The Neumann gap of a polyomino of 24 squares

· · · A B · · ·
· · C D E · · ·
F · · G H · · ·
I J K L M N O ·
P Q R S T U V W
· · · X · · · ·

With ∂ψ/∂n = 0 on the boundary of these 24 unit squares, the continuum −∇² has λ₁ = 0. Bound λ₂. Where is its eigenfunction steepest?

Bounds are rounded outwards (lower ones down, upper ones up). Widths come from the printed bounds.

Let m be the mean of ψ on a square. Over adjacent pairs, Σ(m − m′)² ≤ ∫|∇ψ|², and the variance within the squares is at most ∫|∇ψ|²/π². Adding the variances between and within them gives 1/λ₂ ≤ 1/a + 1/π², where a is the gap of the squares' graph Laplacian.

Dropping BE, EH, HM, PQ, QR, RS, ST, TU and UV leaves a tree. Join every pair of squares by its path. By Cauchy–Schwarz, 24/a is at most the largest total length of the paths through one link.

link | smaller side | sizes | each side's summed distances to it | total length
LM | MNOTUVW | 7, 17 | 13, 40 | 7×17 + 17×13 + 7×40 = 620
KL | FIJKPQR | 7, 17 | 12, 41 | 7×17 + 17×12 + 7×41 = 610
GL | ABCDEGH | 7, 17 | 11, 42 | 7×17 + 17×11 + 7×42 = 600
MN | NOUVW | 5, 19 | 7, 58 | 5×19 + 19×7 + 5×58 = 518
JK | FIJPQ | 5, 19 | 6, 59 | 5×19 + 19×6 + 5×59 = 504
DG | ABCDE | 5, 19 | 5, 60 | 5×19 + 19×5 + 5×60 = 490
NO | OVW | 3, 21 | 3, 78 | 3×21 + 21×3 + 3×78 = 360
IJ | FIP | 3, 21 | 2, 79 | 3×21 + 21×2 + 3×79 = 342
OV | VW | 2, 22 | 1, 99 | 2×22 + 22×1 + 2×99 = 264
AD | AB | 2, 22 | 1, 81 | 2×22 + 22×1 + 2×81 = 228
LS | SX | 2, 22 | 1, 57 | 2×22 + 22×1 + 2×57 = 180
VW | W | 1, 23 | 0, 121 | 23 + 121 = 144
AB | B | 1, 23 | 0, 103 | 23 + 103 = 126
FI | F | 1, 23 | 0, 101 | 23 + 101 = 124
IP | P | 1, 23 | 0, 101 | 23 + 101 = 124
CD | C | 1, 23 | 0, 83 | 23 + 83 = 106
DE | E | 1, 23 | 0, 83 | 23 + 83 = 106
JQ | Q | 1, 23 | 0, 83 | 23 + 83 = 106
NU | U | 1, 23 | 0, 83 | 23 + 83 = 106
SX | X | 1, 23 | 0, 79 | 23 + 79 = 102
GH | H | 1, 23 | 0, 69 | 23 + 69 = 92
KR | R | 1, 23 | 0, 69 | 23 + 69 = 92
MT | T | 1, 23 | 0, 69 | 23 + 69 = 92

So a ≥ 6/155 and λ₂ ≥ 0.0385. The full Laplacian has the diagonal (2, 2, 1, 4, 3, 1, 3, 3, 3, 3, 3, 4, 4, 3, 2, 2, 3, 3, 4, 3, 3, 3, 1, 1). With 0.136 taken off it, the pivots are 1.86, 1.33, 0.864, 1.95, 1.10, 0.864, 1.88, 0.505, 1.71, 2.28, 2.43, 1.40, −3.48, 3.15, 1.55, 1.10, 0.825, 0.528, 3.02, 2.70, 1.89, 1.27, 0.076, 0.117. Only M's is negative, so a > 0.136 and λ₂ ≥ 0.134. From above, try a bilinear ψ with these corner values:

  ·   ·   · −12 −12 −12   ·   ·   ·
  ·   · −11 −11 −11 −11   ·   ·   ·
 24  24 −11  −9  −8  −9   ·   ·   ·
 23  21  13   1  −4  −7  −9 −10   ·
 21  19  13   5  −1  −6  −9 −11 −12
 21  19  13   5   1  −5  −9 −12 −12
  ·   ·   ·   3   4   ·   ·   ·   ·

Summed from A to X, ∫|∇ψ|² = (6 + 6 + 16 + 40 + 40 + 34 + 354 + 82 + 48 + 304 + 640 + 256 + 124 + 40 + 16 + 24 + 216 + 384 + 160 + 196 + 76 + 40 + 4 + 40)/6 = 1573/3, ∫ψ² = (4764 + 4764 + 3976 + 3442 + 3442 + 19060 + 1068 + 1804 + 15900 + 9952 + 2620 + 130 + 790 + 2182 + 3430 + 14412 + 9324 + 3108 + 304 + 370 + 1930 + 3802 + 4972 + 394)/36 = 28985/9 and ∫ψ = 1/2. Without its mean, ψ gives λ₂ ≤ 0.163. On triangles of diameter h, Crouzeix–Raviart elements with Liu's correction, and conforming linear ones, give these lower and upper bounds:

h | edges | lower | upper | width/upper | time
1 | 160 | 0.141 | 0.164 | 14% | 9 ms
1/2 | 608 | 0.1481 | 0.1567 | 5.5% | 20 ms
1/4 | 2368 | 0.1506 | 0.1540 | 2.2% | 40 ms
1/8 | 9344 | 0.1516 | 0.1530 | 0.92% | 0.4 s (also bounding λ₃ to λ₆)

As the last mesh also gives λ₃ ≥ 0.202, the level is simple. An accurate trial state spends these percentages of its kinetic energy in each square, uncertified:

 ·  ·  · <1 <1  ·  ·  ·
 ·  · <1  2  2  ·  ·  ·
 1  ·  · 10  3  ·  ·  ·
 3 10 17 12  4  1 <1  ·
 1  7 11  7  5  2  1 <1
 ·  ·  ·  1  ·  ·  ·  ·

K, L and R take 40% of it, on 13% of the area.